Lower bounds from smaller clusters, for charges (−1, −2, −1, +2, +1) of masses (10, 10, 5, 1, 1)

Five point charges move in continuous three-dimensional space, with H = Σ pᵢ²/2mᵢ + Σᵢ<ⱼ qᵢqⱼ/rᵢⱼ and ħ = 1. Particles 1 to 5 have charges −1, −2, −1, +2, +1 and masses 10, 10, 5, 1, 1. E is the bottom of the spectrum, at zero total momentum. Labels such as 14 name groups of particles. Bound E by splitting H.

Bounds are rounded outwards (lower ones down, upper ones up). Gaps, and percentages of them, come from the printed numbers.

If H is split into pieces, E is at least the sum of their ground energies. An attraction −g/r with kinetic energy νk²/2, where the momentum k is conjugate to the separation, has the ground energy −g²/(2ν). An isolated pair has ν = 1/mᵢ + 1/mⱼ:
attracting pairs | g | ν | energy alone
14 | 2 | 1.1 | −20/11
15 | 1 | 1.1 | −5/11
24 | 4 | 1.1 | −80/11
25 | 2 | 1.1 | −20/11
34 | 2 | 1.2 | −5/3
35 | 1 | 1.2 | −5/12

Drop the repulsions (12, 13, 23, 45) and divide each particle's kinetic energy equally among its attractions. Rounded down, the pairs get ν₁₄ = ν₁₅ = ν₂₄ = ν₂₅ = 0.3833; ν₃₄ = ν₃₅ = 13/30, so E ≥ −½[2 × 4/0.3833 + 1/0.3833 + 16/0.3833 + 4/(13/30) + 1/(13/30)] ≥ −38.381. Better, particle 1 gives all to 14; 2 gives all to 24; 3 gives all to 34; 4 gives 0.25 to 14, 0.6 to 24 and 0.15 to 34; 5 gives 0.25 to 15, 0.5 to 25 and 0.25 to 35. Then ν₁₄ = ν₃₄ = 0.35; ν₁₅ = ν₃₅ = 0.25; ν₂₄ = 0.7; ν₂₅ = 0.5, and E ≥ −½[2 × 4/0.35 + 2 × 1/0.25 + 16/0.7 + 4/0.5] ≥ −30.858.

At zero total momentum p₁ can be eliminated, and any combination Σcₙpₙ with cⱼ − cᵢ = 1 (and c₁ = 0) is conjugate to the separation of i and j. A semidefinite program picks
k₁₄ = 0.469p₂ + 0.425p₃ + p₄ + 0.344p₅, ν₁₄ = 0.501
k₁₅ = 0.216p₂ + 0.223p₃ + 0.177p₄ + p₅, ν₁₅ = 0.349
k₂₄ = −0.265p₂ + 0.013p₃ + 0.735p₄ − 0.104p₅, ν₂₄ = 0.852
k₂₅ = −0.137p₂ + 0.01p₃ − 0.071p₄ + 0.863p₅, ν₂₅ = 0.666
k₃₄ = 0.043p₂ − 0.533p₃ + 0.467p₄ − 0.072p₅, ν₃₄ = 0.556
k₃₅ = 0.002p₂ − 0.3p₃ − 0.037p₄ + 0.7p₅, ν₃₅ = 0.368
To three decimals, Σνk² is 0.2p₂² + 0.299p₃² + 1.097p₄² + 1.097p₅² + 0.2p₂·p₃ + 0.2p₂·p₄ + 0.199p₂·p₅ + 0.2p₃·p₄ + 0.199p₃·p₅ + 0.2p₄·p₅, and twice the kinetic energy is 0.2p₂² + 0.3p₃² + 1.1p₄² + 1.1p₅² + 0.2p₂·p₃ + 0.2p₂·p₄ + 0.2p₂·p₅ + 0.2p₃·p₄ + 0.2p₃·p₅ + 0.2p₄·p₅. Unrounded, the latter minus the former is positive semidefinite. So E ≥ −½[4/0.501 + 1/0.349 + 16/0.852 + 4/0.666 + 4/0.556 + 1/0.368] ≥ −22.774.

A triple can also keep part of a repulsion. Each takes a positive part of the kinetic form, which fixes its three ν (rounded here, with their shares of the isolated values; the rest of each is spent in triples that lack that pair). Its energy is at least inf (hφ)/φ for its Hamiltonian h and any φ > 0 (Barta). Here log φ is a polynomial of 255 terms in compactified distances, and Bernstein expansions verify the infimum. With optimized shares:
145: potential −0.16/r₁₄ − 0.19/r₁₅ + 0.22/r₄₅, with ν₁₄ = 0.06433 (5.8%), ν₁₅ = 0.09072 (8.2%), ν₄₅ = 0.00226 (0.11%). Its pair 15 alone would have −0.1990, and the triple is above −0.1995.
245: potential −1.2/r₂₄ − 1.98/r₂₅ + 1.7/r₄₅, with ν₂₄ = 0.2954 (27%), ν₂₅ = 0.7639 (69%), ν₄₅ = 0.6082 (30%). Its pair 25 alone would have −2.566, and the triple is above −2.5873.
345: potential −0.06/r₃₄ − 0.08/r₃₅ + 0.08/r₄₅, with ν₃₄ = 0.03206 (2.7%), ν₃₅ = 0.05172 (4.3%), ν₄₅ = 0.00262 (0.13%). Its pair 35 alone would have −0.0619, and the triple is above −0.0629.
124: potential −1.84/r₁₄ − 1.44/r₂₄ + 2/r₁₂, with ν₁₄ = 0.6652 (60%), ν₂₄ = 0.4085 (37%), ν₁₂ = 0.0412 (21%). Its pair 14 alone would have −2.545, and the triple is above −2.5656.
134: potential −0.02/r₃₄ + 0.01/r₁₃, with ν₁₄ = 0.00100 (0.091%), ν₃₄ = 0.01171 (0.98%), ν₁₃ = 0.00586 (2.0%). With one attraction only, the hydrogenic formula in the unrounded ν puts it above −0.0171.
234: potential −1.36/r₂₄ − 1.92/r₃₄ + 1.98/r₂₃, with ν₂₄ = 0.3895 (35%), ν₃₄ = 0.7665 (64%), ν₂₃ = 0.0912 (30%). Its pair 34 alone would have −2.405, and the triple is above −2.4250.
135: potential −0.81/r₁₅ − 0.9/r₃₅ + 0.99/r₁₃, with ν₁₅ = 0.4953 (45%), ν₃₅ = 0.5911 (49%), ν₁₃ = 0.0089 (3.0%). Its pair 35 alone would have −0.6852, and the triple is above −0.7037.
235: potential −0.02/r₂₅ − 0.02/r₃₅ + 0.02/r₂₃, with ν₂₅ = 0.01131 (1.0%), ν₃₅ = 0.01520 (1.3%), ν₂₃ = 0.00032 (0.11%). Its pair 25 alone would have −0.0177, and the triple is above −0.0190.
No attraction goes to 125. So E ≥ −0.1995 − 2.5873 − 0.0629 − 2.5656 − 0.0171 − 2.4250 − 0.7037 − 0.0190 ≥ −8.581.

From above, 300 correlated Gaussians give E ≤ −7.754, in ball arithmetic. Relative to that energy:
pieces | E ≥ | gap | seconds
pairs, equal shares | −38.381 | 395% | –
pairs, tuned shares | −30.858 | 298% | –
pairs, mixed momenta | −22.774 | 194% | 0.05
triples | −8.581 | 11% | 160
Thus −8.581 ≤ E ≤ −7.754, from the row for triples. Triples close 94% of the gap that pairs leave.

The rest is uncertified. The triples' own trial energies add up to −8.514, so up to about 8.1% of their gap comes from bounding them, and the rest from the splitting. With the repulsions dropped, the best triples would give about −21.8. In the Gaussian state the repulsion is 0.920 (12), 0.337 (13), 0.678 (23) and 0.838 (45), or 18% of the pairs' gap of 15.020. Each triple's mean in that state exceeds its bound. The last column is the loss, relative to |E|, of the best splitting without that triple and its copies.
triple | mean | excess, over all copies | loss without it
145 | −0.0788 | 0.1207 | 0.52%
245 | −2.3479 | 0.2394 | 24%
345 | −0.0194 | 0.0435 | under 0.5%
124 | −2.4547 | 0.1109 | 52%
134 | 0.0000 | 0.0171 | under 0.5%
234 | −2.3242 | 0.1008 | 43%
135 | −0.5221 | 0.1816 | 9.4%
235 | −0.0078 | 0.0112 | under 0.5%

The relaxations' optimal ⟨1/r⟩, beside the Gaussian state's:
pairs | coupling | pairs' optimum | triples' optimum | Gaussians
12 | +2 | dropped | 0.90 | 0.460
13 | +1 | dropped | 0.60 | 0.337
14 | −2 | 3.99 | 1.7 | 0.474
15 | −1 | 2.87 | 1.3 | 0.760
23 | +2 | dropped | 0.72 | 0.339
24 | −4 | 4.69 | 2.6 | 3.62
25 | −2 | 3.00 | 1.5 | 0.438
34 | −2 | 3.60 | 1.4 | 0.344
35 | −1 | 2.72 | 1.1 | 0.544
45 | +2 | dropped | 0.56 | 0.419